Closed-form bounds for an acyclic C₁₄H₁₆ non-Kekulé diradical in the Hubbard model

The molecule is C₁₄H₁₆, with the SMILES [CH2]C(=C)C=CC(=C)C(=C)C(=C)C([CH2])=C. Its 14 carbons, numbered in that order, have one π orbital each, and the 13 bonds are 1–2–3, 4–5–6–7, 8–9, 10–11, 12–13, 2–4, 6–8, 8–10, 10–12 and 12–14. The Hamiltonian is H = −t Σ hᵢⱼ + U Σ nᵢ↑nᵢ↓, where hᵢⱼ = Σσ (c†ᵢσ cⱼσ + h.c.) hops along a bond. Here t = 1 and U = 4, so energies are in units of t.

We bracket E₀, the lowest energy of this finite lattice model with 14 π electrons, from the bond graph and its spectrum. Working figures are rounded, while bounds come from interval arithmetic.

Bounds are rounded outwards (lower ones down, upper ones up), and working figures to the nearest. Gaps and percentages come from the printed bounds, and a percentage after “at least” is rounded down.

The graph is bipartite, with the eight atoms 1, 3, 4, 6, 9, 10, 13 and 14 on one sublattice and six on the other, so by Lieb's theorem the ground state has spin 1. Its adjacency matrix A has two zero eigenvalues, and the others are ±x, where y = x² solves y⁶ − 13y⁵ + 61y⁴ − 126y³ + 112y² − 38y + 4 = 0. So x = 2.2449, 1.9103, 1.6180, 1.0564, 0.6180 and 0.4414. Dropping the repulsion gives E₀ ≥ −2Σx ≥ −15.779.

Langer and Mattis's bound splits H − 14 by spin, into two copies of Tσ + Σsᵢ(nᵢσ − ½), where Tσ is one spin's hopping and sᵢ = 2nᵢ,−σ − 1 = ±1 is conserved. With s the diagonal matrix of those signs, each is at least −½tr√(A² + 1 − (As + sA)). Changing sign on one sublattice reverses only the last term, so by concavity it can be dropped:
E₀ ≥ 14 − tr√(A² + 1) ≈ 14 − 2(2.4576 + 2.1562 + 1.9021 + 1.4546 + 1.1756 + 1.0931) − 2×1 = −8.4784, and the certified bound is E₀ ≥ −8.479.

Counting closed walks avoids the eigenvalues. From tr A² = 26, Jensen's inequality gives E₀ ≥ 14 − 14√(13/7 + 1) ≥ −9.665. The graph has 13 bonds, 17 two-bond paths, 17 three-bond paths and five three-armed stars, so tr A⁴ = 2×13 + 4×17 = 94 and tr A⁶ = 2×13 + 12×17 + 6×17 + 12×5 = 392. The Gauss rule with these moments of y = x² has nodes at the roots of 160y² − 761y + 339, 0.4975 and 4.2587, with weights 8.9392 and 5.0608. It can only overestimate √(y + 1), whose fourth derivative is negative, so E₀ ≥ −8.545, which recovers 94% of the 1.186 that Jensen lost.

For upper bounds, let the two spins fill the negative levels of −A with opposite staggered potentials ±Δ. At Δ = 1.6, with ω = √(x² + Δ²), each eigenvalue ±x contributes −x²/ω to the hopping energy and Δ/ω to the total staggered moment.

x | eigenvalues | ω | x²/ω | Δ/ω
2.2449 | 2 | 2.7567 | 1.8281 | 0.5804
1.9103 | 2 | 2.4918 | 1.4645 | 0.6421
1.6180 | 2 | 2.2755 | 1.1505 | 0.7031
1.0564 | 2 | 1.9173 | 0.5821 | 0.8345
0.6180 | 2 | 1.7152 | 0.2227 | 0.9328
0.4414 | 2 | 1.6598 | 0.1174 | 0.9640
0.0000 | 2 | 1.6000 | 0.0000 | 1.0000

The hopping energy is −10.7306, and the moment per atom is m = 0.80813. Each atom's double occupancy is (1 − mᵢ²)/4, and uneven moments only lower the total, so this spin-density wave's repulsion is at most 14(1 − m²) ≈ 4.8570, and E₀ ≤ −5.873. A self-consistent unrestricted determinant reaches −5.979, with |n↑ − n↓| = 0.89 (1, 3, 13, 14), 0.88 (7, 9, 11), 0.78 (4, 5), 0.69 (8, 10), 0.68 (6, 12) and 0.67 (2) on the atoms in brackets.

A product of singlets puts the two-electron ground state on 2–3, 4–5, 6–7, 8–9, 10–11 and 12–14 (2 − √8 = −0.8284 each), and leaves one electron on each of atoms 1 and 13. The other seven bonds average to zero, so E₀ ≤ −4.970.

With the unrestricted determinant, −8.479 ≤ E₀ ≤ −5.979, a gap of 42% of that state's binding energy from separate atoms. A matrix-product state of bond dimension 200 reaches −7.228, so at least 49% of that gap is on the upper side. Redoing the closed-form constructions at other U gives:

U | E₀ ≥ | ≤ spin-density wave | ≤ product of singlets | gap to the best of these
0.5 | −14.378 | −14.074 | −10.593 | 2.2%
1 | −13.165 | −12.406 | −9.369 | 6.1%
2 | −11.198 | −9.448 | −7.416 | 19%
8 | −5.497 | −3.163 | −2.832 | 74%
16 | −3.087 | −1.613 | −1.477 | 91%